Relaxation rate of a birth–death process with cooperatively repressed production

A count n = 0, 1, 2, … rises by one at rate b(n) = 50/(n² + 1) (cooperatively repressed production) and falls by one at rate d(n) = 0.5n + 3n/(n + 6) (decay + Michaelis–Menten removal). Bound the generator's gap Δ, with no cut-off on n.

Bounds are rounded outwards (lower ones down, upper ones up), and the constant B in Hardy's inequality is rounded up. Percentages come from the printed bounds.

For any observable f, the differences f(n+1) − f(n) decay under a tridiagonal matrix whose row n is −d(n), a(n) = b(n) + d(n+1), −b(n+1). Constants drop out, so its lowest level is Δ. A positive trial vector with successive ratios v(n) gives Chen's Barta-type bound Δ ≥ inf κ(n), κ = a(n) − d(n)/v(n−1) − b(n+1)v(n).
With v = 1, κ = (n⁶ + 15n⁵ + 107n⁴ + 397n³ + 2962n² + 9882n + 4356)/[2(n + 7)(n + 6)(n² + 1)(n² + 2n + 2)], and runs 363/14, 443/28, 5.75, 2.76, 1.68, 1.21, …. Its infimum is the limit n → ∞, so Δ ≥ 1/2.
With v = 3/2, κ = (n⁷ + 24n⁶ + 170n⁵ + 398n⁴ − 467n³ + 2642n² + 27864n + 6768)/[6(n + 7)(n + 6)(n² + 1)(n² + 2n + 2)], and runs 94/7, 935/84, 23/6, 2.122, 1.787, 1.820, 1.967, …. Its least value is at n = 4, so Δ ≥ 1.78.

From π(n+1)/π(n) = b(n)/d(n+1), the equilibrium π runs 0.000069, 0.0037, 0.053, 0.213, 0.333, 0.254, 0.108, 0.029, 0.0050, …, with median 4. Hardy's inequality gives Δ ≥ 1/(4B), where B is the largest product of a tail's probability and the resistance Σ1/(πb) between it and the median. From the unrounded π, the largest on each side are 0.2704 × 0.9378 for n ≤ 3 and 0.1427 × 3.070 for n ≥ 6. So Δ ≥ 1/(4 × 0.439) ≥ 0.569.

To force κ ≥ x, take p(n) = b(n+1)v(n) from the pivots p(n) = a(n) − x − b(n)d(n)/p(n−1):
n | b | d | a | p at x = 1.96, rounded down | at 1.97, up
0 | 50 | 0 | 713/14 | 48.96 | 48.96
1 | 25 | 13/14 | 26.75 | 24.31 | 24.31
2 | 10 | 1.75 | 12.5 | 9.82 | 9.811
3 | 5 | 2.5 | 8.2 | 4.967 | 4.956
4 | 50/17 | 3.2 | 2545/374 | 2.949 | 2.936
5 | 25/13 | 85/22 | 167/26 | 1.943 | 1.923
6 | 50/37 | 4.5 | 6221/962 | 1.376 | 1.335
7 | 1 | 133/26 | 47/7 | 1.036 | 0.9126
8 | 10/13 | 40/7 | 919/130 | – | 0.2827
9 | 25/41 | 6.3 | 2455/328 | – | −8.073
As p(7) ≥ (4/3)b(8), continue with v = 4/3. Then κ(8 + j) − 1.96 ≥ (75j⁷ + 4899j⁶ + 130587j⁵ + 1820069j⁴ + 13944288j³ + 55269842j² + 88368560j + 7057200)/[600(j + 14)(j + 15)(j² + 16j + 65)(j² + 18j + 82)] ≥ 0, so Δ ≥ 1.96. The pivot −8.073 shows that a finite block has a level at or below 1.97, so Δ ≤ 1.97.

The same two tests, with x optimized:
pivots kept | tail v | Δ ≥ | Δ ≤ | width over the best upper bound | seconds
2 | 13/9 | 1.79 | 25.9 | 1229% | 0.3
3 | 13/9 | 1.79 | 11.4 | 490% | 0.3
5 | 8/5 | 1.84 | 3.66 | 93% | 0.3
7 | 7/5 | 1.9554 | 2.18 | 11% | 0.3
9 | 13/10 | 1.96199 | 1.974 | 0.61% | 0.3
10 | 9/7 | 1.96210 | 1.9637 | 0.082% | 0.3
12 | 11/9 | 1.96214 | 1.96216 | 0.0010% | 0.2

So 1.96214 ≤ Δ ≤ 1.96216, a width of 0.0010% of the upper bound. Hardy reaches 29% of that bound, and v = 3/2 reaches 91%. The test function n has ⟨b⟩/Var n ≈ 3.34/1.44, about 1.18 times that bound (uncertified).